BH₂⁶⁺ as a scalene triangle: a two-sided bound from Temple's inequality, with the next level bounded by Sturmians

An electron moves around these fixed nuclei, with positions (x, y, z) in bohr:
  1: charge 5 at (−0.004, 0, 0)
  2: charge 1 at (0.193, 0.138, 0)
  3: charge 1 at (0.252, −0.179, 0)
E is the ground-state energy. In atomic units, without the constant repulsion between the nuclei, H = −∇²/2 + V, where V is the sum over the nuclei of −(charge)/(distance from the nucleus). Write Δ for ∇².
A variational calculation with many Gaussians gives E ≈ −19.043 (computed). It guides the search, but the proof does not rely on it. The task is to bound E from both sides, without a basis set. Proved bounds are rounded outwards at each step, and the window comes from the printed bounds.

Let E₁ be the next level among states that are even in z, as the lowest one is. On these states (H − E)(H − E₁) ≥ 0, as no level lies between. For a trial state with mean ⟨H⟩ < E₁ and variance σ² = ⟨H²⟩ − ⟨H⟩², that gives
  ⟨H⟩ − σ²/(E₁ − ⟨H⟩) ≤ E ≤ ⟨H⟩ (Temple's inequality).
E₁ may be replaced by a proved lower bound that is still above ⟨H⟩, but not by a variational estimate, which is too high. So first bound E₁ from below.

Let T = (k² − ∇²)/2. By the Birman–Schwinger principle, H has as many levels below −k²/2 as −kT⁻¹V has eigenvalues above k. For one nucleus of charge Z, that operator's eigenvalues are Z/n, and its eigenfunctions are the Sturmians of shell n, which are hydrogen-like orbitals that all have the exponent k. Keep the shells n ≤ N on each nucleus, and raise its other eigenvalues to Z/(N + 1). In the inner product ⟨f|T|g⟩, that gives
  −kT⁻¹V ≤ C + F,
where the number C is the sum of Z/(N + 1) over the nuclei, and F is the sum of Z(1/n − 1/(N + 1)) times the projection on each shell that is kept. F has finite rank, so its eigenvalues are those of a small matrix of the Sturmians' overlaps. These are polynomials times exponentials, such as (1 + kR) exp(−kR) for two 1s Sturmians a distance R apart. If C plus F's second largest eigenvalue on these states is at most k, then E₁ ≥ −k²/2. Each step tries one more shell on each group of nuclei, up to N = 3, and keeps the best if it gains enough. Here are the smallest such k, rounded up, as shells are added, where N is listed for the groups of nuclei {1}, {2} and {3}:
  N | size of the matrix | C | k | F's two largest eigenvalues | −k²/2, rounded down
  1, 1, 1 | 3 | 3.500 | 3.77 | 3.079, 0.265 | −7.2
One more step, not shown, raises the bound by less than 5% of its distance from the computed E, so it is not kept. At k = 3.77, the condition was verified in interval arithmetic, which proves E₁ ≥ −7.2.

Terms that are alike share a coefficient, and are written as sums:
  Σ is over all the nuclei
  Σ_A is over nucleus 1
  Σ_B is over nucleus 2
  Σ_C is over nucleus 3
  Σ_K is over the pair (1, 2), 0.24 apart
  Σ_L is over the pair (1, 3), 0.31 apart
  Σ_M is over the pair (2, 3), 0.32 apart
  Σ_T is over the triple (1, 2, 3)
Inside a sum, a, b and d are the electron's distances from the first, second and third nucleus. So |∇a| = 1 and Δa = 2/a, and c = ∇a·∇b is the cosine of the angle between the directions to the two nuclei. Also r² = x² + y² + z².

Now take ψ = P, with P a combination of Slater-like functions, so that Hψ = VP − ΔP/2. The variance is the mean square of Hψ/ψ − ⟨H⟩, the deviation of the local energy. The tables of regions show where that is large, but do not steer the search. Each round scans a fixed list of functions, with exponents and constants sized from the variational calculation, skipping any that are nearly combinations of those in use. Of the candidates that do not raise ⟨H⟩ too far, it keeps the one that gives the least σ². The others shown are sampled afterwards, favouring a low σ² or ⟨H⟩ but leaving out near-ties with the one kept. These rounds are only computed, and the last state is then treated rigorously.

Using the computed E, draw an exponent at random near 0.9√(−2E), and round it. Start with equal orbitals on all the nuclei, P = Σ(exp(−5.9a)).
Then ⟨H⟩ ≈ −16.4 and σ² ≈ 230. Temple's correction is about 230/9.2 ≈ 25.

Round 1. The variance comes from these regions:
  region | probability | share of σ² | mean deviation there
  within 0.1 of nucleus 1 | 4% | 9% | −20
  within 0.1 of nucleus 2 | 4% | 36% | 28
  within 0.1 of nucleus 3 | 4% | 42% | 35
  in between | 83% | 13% | −2
  over 0.5 from every nucleus | 5% | under 0.5% | −2.1
Some of the candidates have these Laplacians:
  f = Σ_M((a − b)² exp(−2.95a − 2.95b)), Δf = Σ_M((4(a − b)/a − 5.9(a − b)²/a − 4(a − b)/b − 5.9(a − b)²/b + 4(1 − c) + 17.405(1 + c)(a − b)²) exp(−2.95a − 2.95b)).
  f = Σ_K(exp(−4.72a − 1.18b)), Δf = Σ_K((−9.44/a − 2.36/b + 1.3924(17 + 8c)) exp(−4.72a − 1.18b)).
  f = Σ_L(a² exp(−5.9b)), Δf = Σ_L((6 − 11.8a²/b + 34.81a² − 23.6ac) exp(−5.9b)).
  f = Σ_K(exp(−2.95a − 2.95b)), Δf = Σ_K((−5.9/a − 5.9/b + 17.405(1 + c)) exp(−2.95a − 2.95b)).
With the coefficients that minimize σ² for each of the 90 candidates, the results include:
  function | its coefficient | ⟨H⟩ | σ²
  Σ_M((a − b)² exp(−2.95a − 2.95b)) | −13 | −17.48 | 56.5
  Σ_K(exp(−4.72a − 1.18b)) | 47 | −18.92 | 7.55
  Σ_L(a² exp(−5.9b)) | no gain (meaning under about 1%)
  Σ_K(exp(−2.95a − 2.95b)) | 10 | −17.30 | 128
Keep Σ_K(exp(−4.72a − 1.18b)). Rounded, P = Σ(exp(−5.9a)) + 50 Σ_K(exp(−4.72a − 1.18b)).
Then ⟨H⟩ ≈ −18.91 and σ² ≈ 7.5. Temple's correction is about 7.5/12 ≈ 0.63.

Round 2. The variance comes from these regions:
  region | probability | share of σ² | mean deviation there
  within 0.1 of nucleus 1 | 9% | 24% | −1.4
  within 0.1 of nucleus 2 | 3% | 27% | 7
  within 0.1 of nucleus 3 | 1% | 8% | −7
  in between | 83% | 41% | within ±0.05
  over 0.5 from every nucleus | 4% | under 0.5% | 0.24
Some of the candidates have these Laplacians:
  f = Σ_K(b exp(−5.9a)), Δf = Σ_K((2/b − 11.8b/a + 34.81b − 11.8c) exp(−5.9a)).
  f = y exp(−10√(0.2 + r²)), Δf = (100r²y/(0.2 + r²) + 10r²y/((0.2 + r²)√(0.2 + r²)) − 50y/√(0.2 + r²)) exp(−10√(0.2 + r²)).
  f = Σ_L(exp(−5.9a)/(0.2 + b)), Δf = Σ_L((−11.8/(a(0.2 + b)) + 34.81/(0.2 + b) − 2/(b(0.2 + b)²) + 11.8c/(0.2 + b)² + 2/(0.2 + b)³) exp(−5.9a)).
  f = r² exp(−5.9√(0.2 + r²)), Δf = (6 + 34.81r⁴/(0.2 + r²) + 5.9r⁴/((0.2 + r²)√(0.2 + r²)) − 41.3r²/√(0.2 + r²)) exp(−5.9√(0.2 + r²)).
  f = Σ_L(b² exp(−5.9a)), Δf = Σ_L((6 − 11.8b²/a + 34.81b² − 23.6bc) exp(−5.9a)).
With the coefficients that minimize σ² for each of the 89 candidates, the results include:
  function | its coefficient | ⟨H⟩ | σ²
  Σ_K(b exp(−5.9a)) | 16 | −18.96 | 2.48
  Σ_K(exp(−2.95a − 2.95b)) | −5.5 | −19.01 | 2.25
  y exp(−10√(0.2 + r²)) | −690 | −18.99 | 6.30
  Σ_L(exp(−5.9a)/(0.2 + b)) | 7.1 | −18.96 | 4.40
  r² exp(−5.9√(0.2 + r²)) | 20 | −18.91 | 7.46
  Σ_L(b² exp(−5.9a)) | 8.1 | −18.90 | 7.30
Keep Σ_K(exp(−2.95a − 2.95b)). Rounded, P = Σ(exp(−5.9a)) + 22 Σ_K(exp(−4.72a − 1.18b)) − 5.5 Σ_K(exp(−2.95a − 2.95b)).
Then ⟨H⟩ ≈ −19.01 and σ² ≈ 2.2. Temple's correction is about 2.2/12 ≈ 0.18.

Round 3. The variance comes from these regions:
  region | probability | share of σ² | mean deviation there
  within 0.1 of nucleus 1 | 9% | 28% | 1.3
  within 0.1 of nucleus 2 | 3% | 3% | 0.9
  within 0.1 of nucleus 3 | 1% | 12% | 0.3
  in between | 83% | 57% | −0.2
  over 0.5 from every nucleus | 4% | under 0.5% | 0.31
Some of the candidates have these Laplacians:
  f = Σ_M(exp(−5.9b)/(1 + a)), Δf = Σ_M((−11.8/(b(1 + a)) + 34.81/(1 + a) − 2/(a(1 + a)²) + 11.8c/(1 + a)² + 2/(1 + a)³) exp(−5.9b)).
  f = y exp(−5.9√(0.05 + r²))/(0.05 + r²), Δf = (−29.5y/((0.05 + r²)√(0.05 + r²)) − 10y/(0.05 + r²)² + 34.81r²y/(0.05 + r²)² + 29.5r²y/((0.05 + r²)²√(0.05 + r²)) + 8r²y/(0.05 + r²)³) exp(−5.9√(0.05 + r²)).
  f = Σ_A(exp(−5.9a)/(1 + a)), Δf = Σ_A((−11.8/(a(1 + a)) + 34.81/(1 + a) − 2/(a(1 + a)²) + 11.8/(1 + a)² + 2/(1 + a)³) exp(−5.9a)).
With the coefficients that minimize σ² for each of the 88 candidates, the results include:
  function | its coefficient | ⟨H⟩ | σ²
  Σ_M(exp(−5.9b)/(1 + a)) | −0.26 | −19.010 | 2.20
  r² exp(−5.9√(0.2 + r²)) | no gain
  y exp(−5.9√(0.05 + r²))/(0.05 + r²) | −0.86 | −19.033 | 1.18
  Σ_A(exp(−5.9a)/(1 + a)) | no gain
  y exp(−10√(0.2 + r²)) | −160 | −19.027 | 1.82
Keep y exp(−5.9√(0.05 + r²))/(0.05 + r²). Rounded, P = Σ(exp(−5.9a)) + 24 Σ_K(exp(−4.72a − 1.18b)) − 5.5 Σ_K(exp(−2.95a − 2.95b)) − 0.9y exp(−5.9√(0.05 + r²))/(0.05 + r²).
Then ⟨H⟩ ≈ −19.033 and σ² ≈ 1.2. Temple's correction is about 1.2/12 ≈ 0.10.

Round 4. The variance comes from these regions:
  region | probability | share of σ² | mean deviation there
  within 0.1 of nucleus 1 | 10% | 35% | 1.1
  within 0.1 of nucleus 2 | 2% | 6% | 0.8
  within 0.1 of nucleus 3 | 1% | 12% | −0.4
  in between | 83% | 46% | −0.2
  over 0.5 from every nucleus | 4% | 1% | 0.33
Some of the candidates have these Laplacians:
  f = Σ_M(exp(−2.95a − 2.95b)), Δf = Σ_M((−5.9/a − 5.9/b + 17.405(1 + c)) exp(−2.95a − 2.95b)).
  f = Σ_L(exp(−10a − 10b)), Δf = Σ_L((−20/a − 20/b + 200 + 200c) exp(−10a − 10b)).
  f = exp(−5.9√(0.2 + r²)), Δf = (34.81r²/(0.2 + r²) + 5.9r²/((0.2 + r²)√(0.2 + r²)) − 17.7/√(0.2 + r²)) exp(−5.9√(0.2 + r²)).
  f = Σ_K(exp(−5a − 5b)), Δf = Σ_K((−10/a − 10/b + 50 + 50c) exp(−5a − 5b)).
  f = Σ_L((b² − a²) exp(−10b)), Δf = Σ_L((20a²/b − 60b − 100a² + 40ac + 100b²) exp(−10b)).
With the coefficients that minimize σ² for each of the 87 candidates, the results include:
  function | its coefficient | ⟨H⟩ | σ²
  Σ_M(exp(−2.95a − 2.95b)) | 2.7 | −19.038 | 0.840
  Σ_M((a − b)² exp(−2.95a − 2.95b)) | −6.6 | −19.038 | 0.719
  Σ_L(exp(−10a − 10b)) | −1.5 | −19.034 | 1.14
  exp(−5.9√(0.2 + r²)) | 3.6 | −19.034 | 0.971
  Σ_K(exp(−5a − 5b)) | −1.9 | −19.037 | 0.738
  Σ_L((b² − a²) exp(−10b)) | 3.1 | −19.037 | 0.771
Keep Σ_M((a − b)² exp(−2.95a − 2.95b)). Rounded, P = Σ(exp(−5.9a)) + 14 Σ_K(exp(−4.72a − 1.18b)) − 3.4 Σ_K(exp(−2.95a − 2.95b)) − 0.4y exp(−5.9√(0.05 + r²))/(0.05 + r²) − 6.6 Σ_M((a − b)² exp(−2.95a − 2.95b)).
Then ⟨H⟩ ≈ −19.037 and σ² ≈ 0.74. Temple's correction is about 0.74/12 ≈ 0.062.

Round 5. The variance comes from these regions:
  region | probability | share of σ² | mean deviation there
  within 0.1 of nucleus 1 | 9% | 38% | 0.4
  within 0.1 of nucleus 2 | 3% | 6% | 0.3
  within 0.1 of nucleus 3 | 1% | 10% | 0.3
  in between | 83% | 45% | −0.1
  over 0.5 from every nucleus | 4% | 1% | 0.35
Some of the candidates have these Laplacians:
  f = Σ_M(b exp(−5.9a)), Δf = Σ_M((2/b − 11.8b/a + 34.81b − 11.8c) exp(−5.9a)).
  f = Σ_K(exp(−5.9b)/(0.2 + a)), Δf = Σ_K((−11.8/(b(0.2 + a)) + 34.81/(0.2 + a) − 2/(a(0.2 + a)²) + 11.8c/(0.2 + a)² + 2/(0.2 + a)³) exp(−5.9b)).
  f = Σ_K(exp(−10a − 10b)), Δf = Σ_K((−20/a − 20/b + 200 + 200c) exp(−10a − 10b)).
  f = Σ_B(a² exp(−10a)), Δf = Σ_B((6 − 60a + 100a²) exp(−10a)).
With the coefficients that minimize σ² for each of the 86 candidates, the results include:
  function | its coefficient | ⟨H⟩ | σ²
  Σ_M(b exp(−5.9a)) | 0.88 | −19.035 | 0.513
  Σ_T(abd exp(−2a − 2b − 2d)) | no gain
  Σ_K(exp(−5.9b)/(0.2 + a)) | no gain
  Σ_K(b exp(−5.9a)) | 2.0 | −19.035 | 0.438
  Σ_K(exp(−10a − 10b)) | −1.0 | −19.040 | 0.578
  Σ_B(a² exp(−10a)) | no gain
Keep Σ_K(b exp(−5.9a)). Rounded, P = Σ(exp(−5.9a)) + 14 Σ_K(exp(−4.72a − 1.18b)) − 3 Σ_K(exp(−2.95a − 2.95b)) − 0.4y exp(−5.9√(0.05 + r²))/(0.05 + r²) − 6 Σ_M((a − b)² exp(−2.95a − 2.95b)) + 2 Σ_K(b exp(−5.9a)).
Then ⟨H⟩ ≈ −19.035 and σ² ≈ 0.45. Temple's correction is about 0.45/12 ≈ 0.038.

Round 6. The variance comes from these regions:
  region | probability | share of σ² | mean deviation there
  within 0.1 of nucleus 1 | 9% | 21% | −0.1
  within 0.1 of nucleus 2 | 2% | 3% | −0.4
  within 0.1 of nucleus 3 | 1% | 16% | within ±0.05
  in between | 83% | 50% | within ±0.05
  over 0.5 from every nucleus | 5% | 10% | 0.9
Some of the candidates have these Laplacians:
  f = Σ_A(a² exp(−5.9a)), Δf = Σ_A((6 − 35.4a + 34.81a²) exp(−5.9a)).
  f = Σ_C(exp(−5.9a)/(0.2 + a)), Δf = Σ_C((−11.8/(a(0.2 + a)) + 34.81/(0.2 + a) − 2/(a(0.2 + a)²) + 11.8/(0.2 + a)² + 2/(0.2 + a)³) exp(−5.9a)).
  f = x² exp(−10√(0.05 + r²)), Δf = (2 + 100r²x²/(0.05 + r²) + 10r²x²/((0.05 + r²)√(0.05 + r²)) − 70x²/√(0.05 + r²)) exp(−10√(0.05 + r²)).
  f = y² exp(−10√(0.2 + r²)), Δf = (2 + 100r²y²/(0.2 + r²) + 10r²y²/((0.2 + r²)√(0.2 + r²)) − 70y²/√(0.2 + r²)) exp(−10√(0.2 + r²)).
  f = Σ_C(a³ exp(−5.9a)), Δf = Σ_C((12a − 47.2a² + 34.81a³) exp(−5.9a)).
With the coefficients that minimize σ² for each of the 85 candidates, the results include:
  function | its coefficient | ⟨H⟩ | σ²
  Σ_A(a² exp(−5.9a)) | −3.6 | −19.039 | 0.327
  Σ_C(exp(−5.9a)/(0.2 + a)) | −0.028 | −19.036 | 0.364
  x² exp(−10√(0.05 + r²)) | −12 | −19.035 | 0.427
  Σ_L(b² exp(−5.9a)) | −4.4 | −19.040 | 0.293
  y² exp(−10√(0.2 + r²)) | no gain
  Σ_C(a³ exp(−5.9a)) | −3.5 | −19.037 | 0.374
  Σ_L((b² − a²) exp(−10b)) | 1.8 | −19.037 | 0.282
Keep Σ_L((b² − a²) exp(−10b)). Rounded, P = Σ(exp(−5.9a)) + 12 Σ_K(exp(−4.72a − 1.18b)) − 3.2 Σ_K(exp(−2.95a − 2.95b)) − 0.27y exp(−5.9√(0.05 + r²))/(0.05 + r²) − 4.4 Σ_M((a − b)² exp(−2.95a − 2.95b)) + 1.4 Σ_K(b exp(−5.9a)) + 2 Σ_L((b² − a²) exp(−10b)).
Then ⟨H⟩ ≈ −19.037 and σ² ≈ 0.29. Temple's correction is about 0.29/12 ≈ 0.024.
One more round still finds a gain, but only six rounds were planned, so stop here.

For the last state kept, integration with interval arithmetic on boxes, with separate bounds at the nuclei and far away, gives −19.0390 ≤ ⟨H⟩ ≤ −19.0349 and σ² ≤ 0.292. Temple's correction is at most 0.292/11.8 ≤ 0.0248, which proves −19.0638 ≤ E ≤ −19.0349, a window of 0.029.